Ground-state bootstrap of a triangle of quartic oscillators with a tail

On the whole of ℝ⁴, with ħ = 1, H = ½(p_x² + p_y² + p_z² + p_w²) + V and
  V = 0.1(x⁴ + y⁴ + z⁴ + w⁴) + 0.1[(x − y)⁴ + (x − z)⁴ + (y − z)⁴ + (z − w)⁴].
Bound the ground energy E₀ on both sides.

Bounds, including derived ones, are rounded outwards (lower ones down, upper ones up). Widths, growth factors and percentages come from the printed numbers, and keep two significant digits.

Expanded, V = 0.3x⁴ − 0.4x³y − 0.4x³z + 0.6x²y² + 0.6x²z² − 0.4xy³ − 0.4xz³ + 0.3y⁴ − 0.4y³z + 0.6y²z² − 0.4yz³ + 0.4z⁴ − 0.4z³w + 0.6z²w² − 0.4zw³ + 0.2w⁴. The ground state is invariant under (x, y, z, w) → (−x, −y, −z, −w) and (x, y) → (y, x). The partial derivatives of V are
  V_x = 1.2x³ − 1.2x²y − 1.2x²z + 1.2xy² + 1.2xz² − 0.4y³ − 0.4z³
  V_y = −0.4x³ + 1.2x²y − 1.2xy² + 1.2y³ − 1.2y²z + 1.2yz² − 0.4z³
  V_z = −0.4x³ + 1.2x²z − 1.2xz² − 0.4y³ + 1.2y²z − 1.2yz² + 1.6z³ − 1.2z²w + 1.2zw² − 0.4w³
  V_w = −0.4z³ + 1.2z²w − 1.2zw² + 0.8w³
Stationarity, ⟨[H, O]⟩ = 0, gives
  O = xp_x: ⟨p_x²⟩ = 1.2⟨x⁴⟩ − 1.2⟨x³y⟩ − 1.2⟨x³z⟩ + 1.2⟨x²y²⟩ + 1.2⟨x²z²⟩ − 0.4⟨xy³⟩ − 0.4⟨xz³⟩
  O = zp_z: ⟨p_z²⟩ = −0.4⟨x³z⟩ + 1.2⟨x²z²⟩ − 1.2⟨xz³⟩ − 0.4⟨y³z⟩ + 1.2⟨y²z²⟩ − 1.2⟨yz³⟩ + 1.6⟨z⁴⟩ − 1.2⟨z³w⟩ + 1.2⟨z²w²⟩ − 0.4⟨zw³⟩
  O = wp_w: ⟨p_w²⟩ = −0.4⟨z³w⟩ + 1.2⟨z²w²⟩ − 1.2⟨zw³⟩ + 0.8⟨w⁴⟩
  O = xp_z − zp_x: −0.4⟨x⁴⟩ + 1.2⟨x²yz⟩ − 0.4⟨xy³⟩ − 1.2⟨xyz²⟩ + 0.4⟨xz³⟩ − 1.2⟨xz²w⟩ + 1.2⟨xzw²⟩ − 0.4⟨xw³⟩ + 0.4⟨y³z⟩ + 0.4⟨z⁴⟩ = 0
  O = xp_w − wp_x: −1.2⟨x³w⟩ + 1.2⟨x²yw⟩ + 1.2⟨x²zw⟩ − 1.2⟨xy²w⟩ − 0.4⟨xz³⟩ − 1.2⟨xzw²⟩ + 0.8⟨xw³⟩ + 0.4⟨y³w⟩ + 0.4⟨z³w⟩ = 0
  O = yp_z − zp_y: −0.4⟨x³y⟩ + 0.4⟨x³z⟩ + 1.2⟨xy²z⟩ − 1.2⟨xyz²⟩ − 0.4⟨y⁴⟩ + 0.4⟨yz³⟩ − 1.2⟨yz²w⟩ + 1.2⟨yzw²⟩ − 0.4⟨yw³⟩ + 0.4⟨z⁴⟩ = 0
So E₀ = ⟨ε⟩, with ε = 0.9x⁴ − 1.2x³y − 1.2x³z + 1.8x²y² + 1.8x²z² − 1.2xy³ − 1.2xz³ + 0.9y⁴ − 1.2y³z + 1.8y²z² − 1.2yz³ + 1.2z⁴ − 1.2z³w + 1.8z²w² − 1.2zw³ + 0.6w⁴.

Every state has ⟨O†O⟩ ≥ 0, and the ground state also has ⟨O†[H, O]⟩ ≥ 0, as O cannot lower its energy. For O = ∂_x + W, with a polynomial W, these are ⟨P⟩ ≥ 0 and ⟨N⟩ ≥ 0, where
  P = xV_x + W² − W_x, N = ½V_xx − 2WV_x + 0.5|∇W|², and likewise in the other variables.

From below:
  O = ∂_x + x − 0.2y − 0.2z: P₁ = 1.2x⁴ − 1.2x³y − 1.2x³z + 1.2x²y² + 1.2x²z² − 0.4xy³ − 0.4xz³ + x² − 0.4xy − 0.4xz + 0.04y² + 0.08yz + 0.04z² − 1
  O = ∂_y − 0.2x + y − 0.2z: P₂ = −0.4x³y + 1.2x²y² − 1.2xy³ + 1.2y⁴ − 1.2y³z + 1.2y²z² − 0.4yz³ + 0.04x² − 0.4xy + 0.08xz + y² − 0.4yz + 0.04z² − 1
  O = ∂_z − 0.2x − 0.2y + 1.2z − 0.2w: P₃ = −0.4x³z + 1.2x²z² − 1.2xz³ − 0.4y³z + 1.2y²z² − 1.2yz³ + 1.6z⁴ − 1.2z³w + 1.2z²w² − 0.4zw³ + 0.04x² + 0.08xy − 0.48xz + 0.08xw + 0.04y² − 0.48yz + 0.08yw + 1.44z² − 0.48zw + 0.04w² − 1.2
  O = ∂_w − 0.2z + 0.8w: P₄ = −0.4z³w + 1.2z²w² − 1.2zw³ + 0.8w⁴ + 0.04z² − 0.32zw + 0.64w² − 0.8
  ε − 0.5P₁ − 0.5P₂ − 0.5P₃ − 0.5P₄ = 0.3x⁴ − 0.4x³y − 0.4x³z + 0.6x²y² + 0.6x²z² − 0.4xy³ − 0.4xz³ + 0.3y⁴ − 0.4y³z + 0.6y²z² − 0.4yz³ + 0.4z⁴ − 0.4z³w + 0.6z²w² − 0.4zw³ + 0.2w⁴ − 0.54x² + 0.36xy + 0.4xz − 0.04xw − 0.54y² + 0.4yz − 0.04yw − 0.78z² + 0.4zw − 0.34w² + 2
This is 1.44 plus a sum of squares, whose exact Gram matrix has size 11.
Hence E₀ ≥ 1.44.

From above:
  O = ∂_x + 1.8x − 0.1y − 0.1z: N₅ = −4.32x⁴ + 4.56x³y + 4.56x³z − 4.56x²y² − 0.48x²yz − 4.56x²z² + 1.68xy³ + 0.24xy²z + 0.24xyz² + 1.68xz³ − 0.08y⁴ − 0.08y³z − 0.08yz³ − 0.08z⁴ + 1.8x² − 1.2xy − 1.2xz + 0.6y² + 0.6z² + 1.63
  O = ∂_y − 0.1x + 1.8y − 0.1z: N₆ = −0.08x⁴ + 1.68x³y − 0.08x³z − 4.56x²y² + 0.24x²yz + 4.56xy³ − 0.48xy²z + 0.24xyz² − 0.08xz³ − 4.32y⁴ + 4.56y³z − 4.56y²z² + 1.68yz³ − 0.08z⁴ + 0.6x² − 1.2xy + 1.8y² − 1.2yz + 0.6z² + 1.63
  O = ∂_z − 0.1x − 0.1y + 2z − 0.1w: N₇ = −0.08x⁴ − 0.08x³y + 1.84x³z − 0.08x³w + 0.24x²yz − 5.04x²z² + 0.24x²zw − 0.08xy³ + 0.24xy²z − 0.48xyz² + 5.12xz³ − 0.48xz²w + 0.24xzw² − 0.08xw³ − 0.08y⁴ + 1.84y³z − 0.08y³w − 5.04y²z² + 0.24y²zw + 5.12yz³ − 0.48yz²w + 0.24yzw² − 0.08yw³ − 6.4z⁴ + 5.12z³w − 5.04z²w² + 1.84zw³ − 0.08w⁴ + 0.6x² − 1.2xz + 0.6y² − 1.2yz + 2.4z² − 1.2zw + 0.6w² + 2.015
  O = ∂_w − 0.1z + 1.6w: N₈ = −0.08z⁴ + 1.52z³w − 4.08z²w² + 4zw³ − 2.56w⁴ + 0.6z² − 1.2zw + 1.2w² + 1.285
  −ε − 0.29N₅ − 0.29N₆ − 0.24N₇ − 0.33N₈ = 0.3952x⁴ − 0.5904x³y − 0.5408x³z + 0.0192x³w + 0.8448x²y² + 0.012x²yz + 0.732x²z² − 0.0576x²zw − 0.5904xy³ + 0.012xy²z − 0.024xyz² − 0.4928xz³ + 0.1152xz²w − 0.0576xzw² + 0.0192xw³ + 0.3952y⁴ − 0.5408y³z + 0.0192y³w + 0.732y²z² − 0.0576y²zw − 0.4928yz³ + 0.1152yz²w − 0.0576yzw² + 0.0192yw³ + 0.4088z⁴ − 0.5304z³w + 0.756z²w² − 0.5616zw³ + 0.264w⁴ − 0.84x² + 0.696xy + 0.636xz − 0.84y² + 0.636yz − 1.122z² + 0.684zw − 0.54w² − 1.85305
This is −2.83 plus a sum of squares, whose exact Gram matrix has size 11.
Hence E₀ ≤ 2.83.

Give weight 1 to x, y, z and w and weight 2 to each momentum. Both conditions, for all O up to a total weight, and stationarity, for products of two such O, form a semidefinite program in the moments. Its least and greatest ⟨H⟩ bound E₀, and its duals are checked exactly. The width between the bounds is relative to the zero-point energy, E₀ − min V ≈ 1.98.

constraints | free moments | lower | upper | width | seconds
⟨V⟩ with position moments only | 29 | 0 | none | — | 0.04
weight 2, without ⟨O†[H, O]⟩ ≥ 0 | 26 | 1.56 | none | — | 0.06
weight 2 (19 operators) | 26 | 1.56 | 2.57 | 0.51 | 0.09
weight 3 (55 operators) | 88 | 1.9732 | 2.021 | 0.024 | 0.8
weight 4 (140 operators) | 228 | 1.976359 | 1.97691 | 2.8×10⁻⁴ | 17

Trial states give E₀ ≤ 2.13 (Hartree product) and E₀ ≤ 1.976378 (15 oscillator states a variable). The bootstrap's upper bound passes the first at weight 3.

With constraints left out at weight 3, each bound's distance from the opposite end of the best interval, [1.976359, 1.976378], grows by the factor in brackets:

restriction | lower | upper
no O above weight 2 mixes three variables | 1.9730 (×1.1) | 2.021 (×1.0)
⟨O†O⟩ only without momenta | 0.75 (×390) | 2.52 (×12)
⟨O†O⟩ only to weight 2 | 1.56 (×130) | 2.57 (×13)
no O of weight 3 acts on x or y | 1.75 (×71) | 2.34 (×8.1)
no O of weight 3 acts on z | 1.83 (×46) | 2.26 (×6.4)

The same constraints bound other means. The further columns are uncertified.

mean of | certified at weight 3 | a loose optimum at weight 2, without ⟨O†[H, O]⟩ ≥ 0 | Hartree product state
x² | [0.425, 0.443] | 0.54 | 0.36
z² | [0.379, 0.398] | 0.46 | 0.30
w² | [0.477, 0.503] | 0.62 | 0.44
xy | [0.113, 0.133] | 0.15 | 0 within 10⁻⁴
zw | [0.100, 0.120] | 0.11 | 0 within 10⁻⁴
yw | [0.038, 0.057] | 0.047 | 0 within 10⁻⁴
x⁴ | [0.527, 0.559] | 0.37 | 0.35
p_x² | [0.656, 0.674] | 0.52 | 0.71

The covariance of x and y is in [0.113, 0.133], so they are correlated. The variance of z is at least 0.379, so the dipole sum rule makes its polarizability at least 4 × 0.379² ≥ 0.574. A Gaussian with variances 0.35, 0.35, 0.3 and 0.43 gives E₀ ≤ 2.138, above the best upper bound by 8.2% of the zero-point energy.